Four-photon Rabi model with a Kerr term: can a converged truncation be trusted?

A doublet (σz = ±1, σ₊ = σ₋† = |↑⟩⟨↓|) couples to an untruncated oscillator a. In units of a's quantum,
H = a†a + 2.5σz + 0.036a†²a² + 0.02(a⁴ + a†⁴)(σ₊ + σ₋).
Among the states that H connects to |2,↓⟩ (two quanta), the lowest level seems to settle when a few are kept. Is that plateau the sector's ground energy?

Bounds are rounded outwards (lower ones down, upper ones up).

a⁴σ₊ annihilates |2,↓⟩, and a†⁴σ₊ and a†⁴σ₋ alternately generate |2,↓⟩, |6,↑⟩, |10,↓⟩, |14,↑⟩, |18,↓⟩, …. In this chain d(n) = ⟨n|H|n⟩ and β(n) = ⟨n−1|H|n⟩², counting sites from 0.
|8j+2,↓⟩: d(2j) = (8j+2) − 2.5 + 0.036(8j+2)(8j+1) = 2.304j² + 8.864j − 0.428, β(2j) = 0.0004(8j+2)(8j+1)(8j)(8j−1).
|8j+6,↑⟩: d(2j+1) = (8j+6) + 2.5 + 0.036(8j+6)(8j+5) = 2.304j² + 11.168j + 9.58, β(2j+1) = 0.0004(8j+6)(8j+5)(8j+4)(8j+3).
Thus d = −0.428, 9.58, 10.74, 23.052, 26.516, 41.132, 46.9, 63.82, … and β = 0, 0.144, 2.016, 9.6096, 29.376, 70.224, 143.52, 263.088, ….

Cut after sites 1, 2, 3, 4, 6 and 8, the chain gives the upper bounds −0.44236786, −0.44263065, −0.44264081, −0.44264133, −0.44264137 and −0.44264137.

Further along, a flat wave of alternating sign has about this energy:
n | (d(n) + d(n+1))/2 | β(n+1) | β(n+2) | mean d minus both √β
2 | 16.896 | 9.6096 | 29.376 | 8.38
4 | 33.824 | 70.224 | 143.52 | 13.5
10 | 112.256 | 1566.576 | 2210.88 | 25.7
20 | 335.136 | 20386.128 | 24529.824 | 35.7
40 | 1126.496 | 292875.792 | 322419.552 | 17.5
100 | 6265.376 | 10708470.864 | 11138372.256 | −344
200 | 24046.176 | 167556973.584 | 170914310.496 | −1972
400 | 94167.776 | 2651053275.024 | 2677588490.976 | −9066

Far out, d grows as 2.304j² and √β as 1.28j². Put the amplitudes 1, −1, … on the 20 sites from n = 2j, which have 19 links between them. The energy is (Σd − 2Σ√β)/20:
j | Σd | Σ√β ≥ | energy ≤
10 | 13064.64 | 5699.61 | 83.3
50 | 148258.24 | 73917.21 | 21.2
100 | 524610.24 | 268629.21 | −632.4
200 | 1968514.24 | 1022853.21 | −3859.6
1000 | 46697346.24 | 24567045.21 | −121837.2
Its leading term is (2.304 − 38·1.28/20)j² ≈ −0.128j², which tends to −∞. So H has no lower bound in this sector, and −0.44264137 is not a ground-state energy.

Longer cuts give −0.44264137 after site 60, −146.43 after site 100 and −1445 after site 200.